Making a bootstrap see the offset charge of a Cooper-pair box with Josephson energy −2 cos φ + 0.25 cos 2φ − 0.5 cos 3φ

An island has H = 4(n − g)² + V in units of e²/2C, with V = −2 cos φ + 0.25 cos 2φ − 0.5 cos 3φ and offset charge g = 0.1. The phase has period 2π, and n = −i d/dφ counts Cooper pairs, with no cut-off. Bound the ground energy E₀.

Bounds, including those on ε and the shift, are rounded outwards (lower ones down, upper ones up). Gaps and percentages come from the printed numbers.

The charging energy is 4n² − 0.8n + 0.04. With u = exp(iφ), n − g has the same commutators as n, so squares alone can't prove more than the ground energy at g = 0. But charges are integers, which makes P = n(n − 1) nonnegative.

The bound that ignores the offset is min ε, where ε is the local energy of any exp F at g = 0. Take
  F = 0.43 cos φ − 0.03 cos 2φ + 0.01 cos 3φ
  ∂F = −0.43 sin φ + 0.06 sin 2φ − 0.03 sin 3φ
  ε = −0.3788 − 0.1696 cos φ + 0.0882 cos 2φ − 0.2432 cos 3φ + 0.0588 cos 4φ − 0.0072 cos 5φ + 0.0018 cos 6φ
A sum of squares proves ε ≥ −0.66, so E₀ ≥ −0.66. On the charge states −1, 0, 1, 2,
  H = [4.84, −1, 0.125, −0.25; −1, 0.04, −1, 0.125; 0.125, −1, 3.24, −1; −0.25, 0.125, −1, 14.44],
and the vector (0.18, 1, 0.27, 0.01) gives E₀ ≤ −0.4136.

Level L imposes ⟨O†O⟩ ≥ 0 on products of up to L of V's exponentials, or up to L − 1 and one charge, and ⟨O†PO⟩ ≥ 0 on products of up to L − 1. The duals are checked exactly. The gap is the distance to the best upper bound, relative to the shift E₀(g) − E₀(0) ≈ 0.0262.

L | free moments | lower bound without P | with P | gap | seconds
1 | 11 | −0.503 | −0.503 | 3.3 | 0.02
2 | 29 | −0.44361 | −0.41752 | 0.0045 | 0.05
3 | 47 | −0.443577417 | −0.417402535 | 1.3×10⁻⁶ | 0.2

A trial state with |n| ≤ 30 gives E₀ ≤ −0.417402501. At g = 0, the last bound without P and a similar trial state put E₀(0) in [−0.443577417, −0.443577408], so the shift lies in [0.026174873, 0.026174916]. At level 2 the heaviest term with P is about 0.69 O†PO, with O ≈ 1 − 0.2u⁻¹, rounded to tenths and without any smaller terms.

kept at level 2 (selected cases) | lower bound | part of the full gain
no P | −0.44361 | 0%
only ⟨P⟩ ≥ 0 | −0.44361 | 0%
everything | −0.41752 | 100%

The last optimum without P has ⟨n⟩ = g and ⟨n(n − 1)⟩ = 6.2×10⁻⁴, so ⟨P⟩ ≥ 0 by itself doesn't exclude it.

As the offset varies:

g | E₀, from level 2 and a trial state
0.2 | [−0.34355, −0.34336]
0.3 | [−0.23785, −0.23752]
0.4 | [−0.13510, −0.13489]
0.5 | [−0.089948, −0.089867]